Quantum bond vibrations in a C₈H₈ skeleton with one five-membered ring

In a Su–Schrieffer–Heeger model without Coulomb terms, 8 π electrons in all, each of spin ½, move on 8 carbon atoms, bonded along 1–2–3–4–5–6–7–8–4. The one-electron matrix h has −t on each of the 8 bonds, and each t is the coordinate of its own untruncated oscillator, with the potential (t − 1)²/κ and the quantum ω. In units of an unstrained bond's hopping, κ = 0.4 and ω = 0.2. Enclose the ground energy E, counted from the free oscillators' zero-point energy.

Bounds are rounded outwards (lower ones down, upper ones up), and both terms of a bond's energy are rounded so as to lower it. The tables' gaps come from the printed numbers.

At t = 1, det(x + h) = (x² + x − 1)(x⁶ − x⁵ − 6x⁴ + 5x³ + 8x² − 5x − 1). The occupied Hückel levels are −2.165, −1.474, −0.769, −0.618, which give −10.052. A Lewis structure that doubles 1–2, 3–4, 5–6, 7–8, at t = 1.4, gives E ≤ −4·2.4 = −9.6.

At any geometry the electrons' energy is at least −tr|X|, with X = h − μ, and tr|X| ≤ tr(A + XA⁻¹X)/2 for every matrix A > 0. That is quadratic in the t's, so H lies above a set of softened harmonic oscillators. For μ = 0 and a diagonal A, each atom adds −A/2. A bond gains −ct², with c the mean of 1/A on its two atoms, and its ground energy is −c/(1 − κc) + (ω/2)(√(1 − κc) − 1).
A = 1.8, as in McClelland's bound, gives E ≥ −8·0.9 − 8(0.7143 + 0.0119) = −13.0096. Better, take A = 1.4 on the one atom with one bond, 1.8 on the six atoms with two bonds and 2.2 on the one atom with three bonds:
one bond of type 1–2: c = 40/63, 1 − κc = 47/63, energy −0.8511 − 0.0137
four bonds of type 2–2: c = 5/9, 1 − κc = 7/9, energy −0.7143 − 0.0119
three bonds of type 2–3: c = 50/99, 1 − κc = 79/99, energy −0.633 − 0.0107
So E ≥ −(1·1.4 + 6·1.8 + 1·2.2)/2 − 1·0.8648 − 4·0.7262 − 3·0.6437 = −12.9007.

From above, relaxing the bonds to t = 1 + κp, with p the bond order, moves the levels to −2.68, −1.87, −0.97, −0.85, at an elastic cost of 1.342. From the unrounded levels, that determinant gives E ≤ −11.377, and mixing in states with one phonon and one electron–hole pair gives E ≤ −11.410 (10 ms). The unrounded levels' HOMO–LUMO gap goes from 0.781 to 1.114. The tables give upper minus lower bound relative to the upper bound's gain over Hückel, here 1.358. The choice A = |X|, with μ at the Fermi level, makes the inequality exact at one geometry. At the relaxed one its diagonal is 1.21, 1.74, 1.54, 1.93, 1.54, 1.61, 1.61, 1.54. The first two rows are worked above, and each later bound is a separate certificate with a full matrix A.
A | E ≥ | gap
a number | −13.0096 | 118%
by number of bonds | −12.9007 | 110%
|X| with every t ≈ 1.25 | −11.585 | 13%
|X| at the relaxed geometry | −11.542 | 9.7%
optimized (40 ms) | −11.535 | 9.2%

At the relaxed geometry the comparison potential touches the true one and is convex, so for classical nuclei that geometry is the global minimum (to 10⁻⁶ in energy). The optimized A leaves frequencies of 0.73, 0.74, 0.76, 0.78, 0.83, 0.86, 0.88, 0.90 times ω. Against the determinant it loses 0.158, 2.3% of that in the potential's minimum and 97.7% in zero-point energy, while the phonon admixture gains 0.033. Uncertified:
bonds | Hückel p | relaxed t | mean t in the lower bound
1–2 | 0.83 | 1.35 | 1.34
2–3 | 0.54 | 1.20 | 1.20
3–4 | 0.63 | 1.28 | 1.27
4–5, 4–8 | 0.49 | 1.18 | 1.18
5–6, 7–8 | 0.75 | 1.32 | 1.31
6–7 | 0.55 | 1.20 | 1.20

one change | range of relaxed t | E ≥, relaxed A | E ≥, optimized A | E ≤ | gap
ω = 0.03 | as above | −11.403 | −11.402 | −11.383 | 1.4%
ω = 0.3 | as above | −11.624 | −11.611 | −11.424 | 14%
ω = 0.5 | as above | −11.787 | −11.758 | −11.450 | 22%
ω = 1 | as above | −12.197 | −12.103 | −11.499 | 42%
κ = 0.1 | 1.05 to 1.08 | −10.427 | −10.426 | −10.390 | 11%
κ = 0.2 | 1.09 to 1.17 | −10.800 | −10.797 | −10.729 | 10%
κ = 0.3 | 1.14 to 1.26 | −11.171 | −11.167 | −11.069 | 9.6%
κ = 1.2 | 1.43 to 2.11 | −14.501 | −14.482 | −14.205 | 6.7%
κ = 1.5 | 1.48 to 2.41 | −15.617 | −15.599 | −15.288 | 5.9%